Local energies of the spin-(1, ½) XXZ chain with single-ion anisotropy

Each cell n ∈ ℤ has spins aₙ and bₙ of lengths 1 and ½ (ħ = 1), and

H = Σₙ [aˣₙbˣₙ + aʸₙbʸₙ + bˣₙaˣₙ₊₁ + bʸₙaʸₙ₊₁ + 2 (aᶻₙbᶻₙ + bᶻₙaᶻₙ₊₁) − 0.5 (aᶻₙ)²].

Bound the ground-state energy per cell, e, by Barta's inequality with Jastrow functions.

Bounds are rounded outwards (lower ones down, upper ones and ⟨H⟩ up), but values after ≈ are rounded to the nearest. Gaps come from the printed bounds.

Turning every aₙ by π about z leaves no positive off-diagonal element. The ground state is then nonnegative, so for any ψ > 0, e is an average of the local energy Hψ/ψ per cell over configurations, and at least its minimum. For spins of length s and z component m, put ψ = φ Π √binomial(2s, s + m). A step from m to m ± 1 then contributes s ∓ m in place of a square root. A pattern lists the sites in the order a₁, b₁, a₂, … and repeats. In patterns, +, 0 and − are m = 1, 0 and −1.

For φ = 1 the local energy is 1.5 on +↑, −4.5 on +↓, −1 on 0↑, −1.5 on +↑+↓ and −2.75 on +↓0↓, and a search of all patterns finds nothing lower than −4.5.

For φ = Πₙ u^((aᶻₙ)²), lowering aᶻₙ and raising bᶻₙ multiplies φ by u^(−2aᶻₙ + 1); lowering bᶻₙ and raising aᶻₙ₊₁, by u^(2aᶻₙ₊₁ + 1) (with the values before the move).

pattern | local energy | at u = 3
+↑ | 1.5 | 1.5000
+↓ | −2.5 − 2u⁻¹ | −3.1667
0↑ | −u | −3.0000
+↑+↓ | −0.5 − u⁻¹ | −0.8333
+↓0↓ | −1.25 − u⁻¹ − 0.5u | −3.0833

Each piece of the local energy depends on at most two consecutive spins, so a configuration is a path through overlapping words, and the lowest is a cycle. The table shows a few, including the lowest from a search of them all, the pattern +↓, so e ≥ −19/6 ≈ −3.1667.

For φ = Πₙ u^((aᶻₙ)²) v^(2 (aᶻₙbᶻₙ + bᶻₙaᶻₙ₊₁)), lowering aᶻₙ and raising bᶻₙ multiplies φ by u^(−2aᶻₙ + 1) v^(−2bᶻₙ₋₁ + 2aᶻₙ + 2aᶻₙ₊₁ − 1); lowering bᶻₙ and raising aᶻₙ₊₁, by u^(2aᶻₙ₊₁ + 1) v^(−2aᶻₙ − 2aᶻₙ₊₁ + 2bᶻₙ₊₁ − 1).

pattern | local energy | at u = 5/4, v = 2/3
+↑ | 1.5 | 1.5000
+↓ | −2.5 − 2u⁻¹v⁴ | −2.8160
0↑ | −u | −1.2500
+↑+↓ | −0.5 − u⁻¹v² | −0.8556
+↑0↓ | −0.25 − 0.5u⁻¹ − 0.25(uv⁻⁴ + u) | −2.5445
0↑0↓ | −uv⁻² | −2.8125

With words of four spins, the search finds no cycle below the pattern +↓, so e ≥ −2281/810 ≈ −2.8160.

For φ = Πₙ u^((aᶻₙ)²) v^(2 (aᶻₙbᶻₙ + bᶻₙaᶻₙ₊₁)) w^(aᶻₙaᶻₙ₊₁), lowering aᶻₙ and raising bᶻₙ multiplies φ by u^(−2aᶻₙ + 1) v^(−2bᶻₙ₋₁ + 2aᶻₙ + 2aᶻₙ₊₁ − 1) w^(−aᶻₙ₋₁ − aᶻₙ₊₁); lowering bᶻₙ and raising aᶻₙ₊₁, by u^(2aᶻₙ₊₁ + 1) v^(−2aᶻₙ − 2aᶻₙ₊₁ + 2bᶻₙ₊₁ − 1) w^(aᶻₙ + aᶻₙ₊₂).

pattern | local energy | at u = 7/4, v = 17/19, w = 19/11
+↑ | 1.5 | 1.5000
+↓ | −2.5 − 2u⁻¹v⁴w⁻² | −2.7455
0↑ | −u | −1.7500
+↑+↓ | −0.5 − u⁻¹v²w⁻² | −0.6533
+↑0↓ | −0.25 − 0.5u⁻¹ − 0.25(uv⁻⁴w² + uw⁻²) | −2.7190
+↑0↓+↓0↑ | −0.25 − 0.5u⁻¹v² − 0.25(uv⁻⁴w² + uw⁻²) | −2.6620
0↓−↑−↑−↓ | −0.875 − 0.5(u⁻¹v²w⁻¹ + u⁻¹v⁴w⁻²) − 0.25uv⁻²w² | −2.6993

With words of five spins, the search finds no cycle below the pattern +↓, so e ≥ −2.7455.

A matrix-product state of bond dimension 16 gives e ≤ −2.720193. Each row below optimizes one factor for every product of z components of its type and of even degree. Distances count places in the order above. The factors printed above were simplified, so a row of the same type can do better. A gap is the distance to −2.720193 as a fraction of that bound's depth below the infinite-temperature energy of −1/3.

products | factors | e ≥ | gap | some lowest patterns | ⟨H⟩ in ψ | time
one site | 1 | −3.138 | 18% | 0↓, −↑ | −1.032 | 0.01 s
pairs, distance ≤ 1 | 3 | −2.800 | 3.3% | −↑, 0↑0↓, +↑0↓−↑−↓0↑+↓ | −2.236 | 0.02 s
pairs, distance ≤ 2 | 5 | −2.744 | 1.0% | +↓, −↑, +↑0↓+↓0↑ | −1.640 | 0.04 s
pairs, distance ≤ 3 | 7 | −2.741 | 0.87% | +↓, −↑, +↓−↑−↓ | −2.239 | 0.03 s
pairs, distance ≤ 4 | 9 | −2.734 | 0.58% | +↓, −↑, +↑−↑+↓+↓ | −2.085 | 0.2 s
degree ≤ 4, distance ≤ 2 | 9 | −2.733 | 0.54% | +↓, 0↑, −↑ | −2.388 | 0.05 s
degree ≤ 4, distance ≤ 3 | 19 | −2.7230 | 0.12% | +↓, −↑, +↑0↓+↓0↑ | −2.489 | 0.4 s

So local energies and that state give −2.7230 ≤ e ≤ −2.720193. The lower bound comes from the optimized factors of the row “degree ≤ 4, distance ≤ 3”, by a separate certificate that is not printed. For comparison, locally translation-invariant density matrices on seven spins give e ≥ −2.720221 (1 s), a gap of 0.000028, which is 100 times narrower than the 0.002807 of local energies. Altogether, with those density matrices, −2.720221 ≤ e ≤ −2.720193.